Symmetry sectors of hard-core bosons on a triangle with a tail

The bonds ⟨ij⟩ are 1–2, 1–3, 2–3, 3–4. N bosons, at most one to a site, have H = Σ [V nᵢnⱼ + t(bᵢ†bⱼ + bⱼ†bᵢ)]. Enclose the lowest eigenvalue E₀, and find its symmetry, for
  (a) N = 2; t = 2 on 1–2, 3–4 and 1 elsewhere; V = 3 on 1–2 and −2 elsewhere
  (b) N = 2; t = 2 on 1–2, 3–4 and 3 elsewhere; V = 1
  (c) N = 2; t = 1; V = 6
  (d) N = 2; t = 1; V = −4

Bounds are rounded outwards (lower ones down, upper ones up), and the distance from E₀ to the levels of any other sector is rounded down.

(a) Split the 6 states by their sign under the site swap (1 2). In a sector, the amplitudes of a few configurations fix the rest, and each row below gives Hψ at one of them.

Sector (+), on 1100, 1010, 1001, 0011: [[3, 2, 0, 0], [1, 0, 2, 0], [0, 2, 2, 1], [0, 0, 2, −2]]. Each diagonal entry, less the sizes of the rest of its row, gives the start of a Gershgorin disc: 1, −3, −1, −4. So no level is below −4.

Sector (−), on 1010, 1001: [[−4, 2], [2, −2]]. Its characteristic polynomial is x² + 6x + 4. The lowest root is −3 − √5 ≈ −5.2361.

So E₀ = −3 − √5 ≈ −5.2361, in sector (−). Every level of the other sector is at least 1.23 higher. A bound from the fully symmetric sector alone would have been false.

(b) Split the 6 states by their sign under the site swap (1 2).

Sector (+), on 1100, 1010, 1001, 0011: [[1, 6, 0, 0], [3, 3, 2, 0], [0, 2, 2, 3], [0, 0, 6, 1]]. Its polynomial is x⁴ − 7x³ − 23x² + 117x + 236. At x = −3.54 − u, it is u⁴ + 21.16u³ + 126.5296u² + 160.77…u + 1.16…, which has no zero for u ≥ 0, and at x = −3.53 it has the other sign, about −0.43. So the lowest root lies between −3.54 and −3.53.

Sector (−), on 1010, 1001: [[−1, 2], [2, −2]]. Its polynomial is x² + 3x − 2. The lowest root is −3/2 − √17/2 ≈ −3.5616.

So E₀ = −3/2 − √17/2 ≈ −3.5616, in sector (−). Every level of the other sector is at least 0.02 higher. A bound from the fully symmetric sector alone would have been false.

(c) Split the 6 states by their sign under the site swap (1 2).

Sector (+), on 1100, 1010, 1001, 0011: [[6, 2, 0, 0], [1, 7, 1, 0], [0, 1, 1, 1], [0, 0, 2, 6]]. Gershgorin's discs start at 4, 5, −1, 4. So no level is below −1.

Sector (−), on 1010, 1001: [[5, 1], [1, −1]]. Its polynomial is x² − 4x − 6. The lowest root is 2 − √10 ≈ −1.1623.

So E₀ = 2 − √10 ≈ −1.1623, in sector (−). Every level of the other sector is at least 0.16 higher. A bound from the fully symmetric sector alone would have been false.

(d) Split the 6 states by their sign under the site swap (1 2).

Sector (+), on 1100, 1010, 1001, 0011: [[−4, 2, 0, 0], [1, −3, 1, 0], [0, 1, 1, 1], [0, 0, 2, −4]]. Its polynomial is x⁴ + 10x³ + 24x² − 20x − 76. At x = −5.09 − u, it is u⁴ + 10.36u³ + 26.7486u² + 14.56…u + 0.101…, and at x = −5.08 it is about −0.041. So the lowest root lies between −5.09 and −5.08.

Sector (−), on 1010, 1001: [[−5, 1], [1, −1]]. Its polynomial is x² + 6x + 4. The lowest root is −3 − √5 ≈ −5.2361.

So E₀ = −3 − √5 ≈ −5.2361, in sector (−). Every level of the other sector is at least 0.14 higher. A bound from the fully symmetric sector alone would have been false.